Bounds on the spin states of a dimer of edge-sharing t₂g ions with six electrons

The cluster has six orbitals and six electrons, with model parameters in eV:
- ions A and B: orbitals xz, yz and xy at ε = 0, with xz and yz raised by 0.5; U = 5, J = 0.8
Each atom has Σ εᵢnᵢ + U Σ nᵢ↑nᵢ↓, plus Kanamori's (U − 5J/2)nᵢnⱼ − 2J Sᵢ·Sⱼ + J(c†ᵢ↑c†ᵢ↓cⱼ↓cⱼ↑ + h.c.) for each pair of its orbitals. The hopping −t Σσ (c†ᵢσ cⱼσ + h.c.) has t = 0.4 for A(xy)–B(xy); t = −0.2 for A(xz)–B(yz) and A(yz)–B(xz).

E(S) is this finite model's lowest energy with total spin S, measured from 17.6 eV, the rounded minimum without hopping. Which spin is lowest, and how much of the Hilbert space does a proof need?

Bounds are rounded outwards (lower ones down, upper ones up, after a tiny safety margin that can shift even round values). Unless stated otherwise, differences and percentages come from the printed numbers, and those marked ≤ are rounded up.

Write n(s) for an atom with n electrons and spin s. The atomic multiplets used below are
- A and B: 1(1/2) at 0 and 0.5; 2(1) at 3.1 and 3.6; 2(0) at 4.454, 4.7 and 5.2; 3(3/2) at 8.8; 3(1/2) at 11.057, 11.2, 12.8 and 12.943; 4(1) at 20.6 and 21.1; 4(0) at 22.2, 22.7 and 22.764; 5(1/2) at 35.5 and 36

Sort the states of spin S into classes by the multiplet on each atom, merging classes that differ by a symmetry of the bond pattern. If a state's parts have lengths xₖ, then ⟨H⟩ ≥ Σ fₖxₖ² − 2Σ τₖₗxₖxₗ, where fₖ is class k's atomic energy and τₖₗ, for l < k, is the norm of the hopping between two classes. So this comparison matrix's lowest eigenvalue bounds E(S) from below. H also conserves the parity of the electron count in each of {A(xz), B(yz)}, {A(yz), B(xz)} and {A(xy), B(xy)}, so each parity sector can have its own matrix, and E(S) is at least the least of their bounds. Numerically a lowest state lies in (even, even, even) for S = 0 and 3. There the matrix has 22 classes for S = 0 and one class for S = 3, of which the table lists the main ones.

class | A B | f | τ to earlier rows, S = 0 | τ to earlier rows, S = 3 | x² at the bound, S = 0 | true weight
1 | 3(3/2) 3(3/2) | 0 | – | – | 0.985 | 0.985
2 | 3(1/2) 3(1/2) | 4.514 | – | no such state | 0.00009 | 0.00008
3 | 3(1/2) 3(1/2) | 4.8 | – | no such state | 0.0002 | 0.0001
4 | 3(1/2) 3(1/2) | 12.8 + 11.2 − 17.6 = 6.4 | – | no such state | 0.00002 | <10⁻⁵
5 | 3(1/2) 3(1/2) | 12.943 + 11.057 − 17.6 = 6.4 | – | no such state | 0.0001 | 0.00003
6 | 4(1) 2(1) | 20.6 + 3.6 − 17.6 = 6.6 | 0.653 to 1, 0.208 to 2, 0.462 to 3, 0.346 to 5 | no such state | 0.010 | 0.010
7 | 4(1) 2(1) | 21.1 + 3.1 − 17.6 = 6.6 | 0.462 to 1, 0.294 to 2, 0.356 to 3, 0.346 to 4, 0.490 to 5 | no such state | 0.005 | 0.005
8 | 3(1/2) 3(1/2) | 8 | 0.245 to 7 | no such state | <10⁻⁵ | <10⁻⁵
9 | 3(1/2) 3(1/2) | 8.286 | 0.208 to 6, 0.294 to 7 | no such state | 0.00003 | 0.00002
10 | 4(0) 2(0) | 9.618 | 0.415 to 2, 0.179 to 5, 0.256 to 8, 0.0321 to 9 | no such state | <10⁻⁵ | <10⁻⁵
11 | 4(0) 2(0) | 22.2 + 5.2 − 17.6 = 9.8 | 0.170 to 2, 0.800 to 3, 0.283 to 5, 0.170 to 9 | no such state | <10⁻⁵ | <10⁻⁵
12 | 4(0) 2(0) | 22.7 + 4.7 − 17.6 = 9.8 | 0.170 to 2, 0.469 to 3, 0.200 to 4, 0.283 to 5, 0.141 to 8, 0.170 to 9 | no such state | <10⁻⁵ | <10⁻⁵
13 | 5(1/2) 1(1/2) | 35.5 + 0.5 − 17.6 = 18.4 | 0.346 to 6, 0.490 to 7, 0.0641 to 10, 0.283 to 11, 0.283 to 12 | no such state | 0.00002 | 0.00001
14 | 5(1/2) 1(1/2) | 36 − 17.6 = 18.4 | 0.346 to 7, 0.344 to 10, 0.200 to 12 | no such state | <10⁻⁵ | <10⁻⁵
the rest | … | … | … | … | <0.0001 | <0.0001

With their entries unrounded, the whole matrices' lowest eigenvalues are at least −0.0984 and −0.0001. Next, keep all states below a cut in f. Alone they give an upper bound. Keeping their coupling to the rest, whose own block is replaced by floors from its comparison matrix, gives a lower bound. For S = 0 the cuts keep 1, 1, 26 and 121 of 175 states. The last row is a verified diagonalization, and the others took 0.9 s in all.

method | E(0) | E(1) | E(2) | E(3)
classes by charge alone | ≥ −0.274 | ≥ −0.176 | ≥ −0.104 | ≥ −0.001
classes by multiplet | ≥ −0.099 | ≥ −0.083 | ≥ −0.051 | ≥ −0.001
classes by multiplet and parity | ≥ −0.099 | ≥ −0.083 | ≥ −0.050 | ≥ −0.001
cut at 1 eV | [−0.099, 0.001] | [−0.083, 0.001] | [−0.050, 0.001] | [−0.001, 0.001]
cut at 3 eV | [−0.099, 0.001] | [−0.083, 0.001] | [−0.049, 0.001] | [−0.001, 0.001]
cut at 6 eV | [−0.099, 0.001] | [−0.083, 0.001] | [−0.049, 0.001] | [−0.001, 0.001]
cut at 10 eV | [−0.098, −0.097] | [−0.082, −0.080] | [−0.049, −0.048] | [−0.001, 0.001]
all states | [−0.0974, −0.0973] | [−0.0811, −0.0810] | [−0.0487, −0.0486] | [−0.0001, 0.0001]

For S = 0 the multiplet bound in the sector shown misses the last row's upper end by 0.0011 eV, or 1.1% of |E(0)|, which measures the gain from hopping. Making the true state's couplings between classes all negative accounts for 0.2% of the unrounded slack; that part is interference around loops of classes. The ground state is a singlet, and the triplet is 16.2 to 16.4 meV higher. Given its upper bound, the rows down to classes by multiplet already exclude the other spins shown. Successive intervals from S = 0 are in the ratio 1 : 1.99 : 2.99, where a Heisenberg coupling gives 1 : 2 : 3 and pure double exchange gives equal ones.

With every hopping scaled, the bound by multiplet and parity and a numerical eigenvector give these brackets.

factor | E(0) | E(1) | E(2) | E(3) | width/|E(0)|
0.25 | [−0.00607, −0.00606] | [−0.00506, −0.00505] | [−0.00304, −0.00303] | [−0.00001, 0.00001] | ≤0.17%
0.5 | [−0.02433, −0.02426] | [−0.02030, −0.02021] | [−0.01222, −0.01212] | [−0.00001, 0.00001] | 0.29%
1.5 | [−0.2255, −0.2198] | [−0.1905, −0.1830] | [−0.1163, −0.1097] | [−0.00001, 0.00001] | 2.6%
2 | [−0.412, −0.393] | [−0.353, −0.326] | [−0.217, −0.196] | [−0.00001, 0.00001] | 4.8%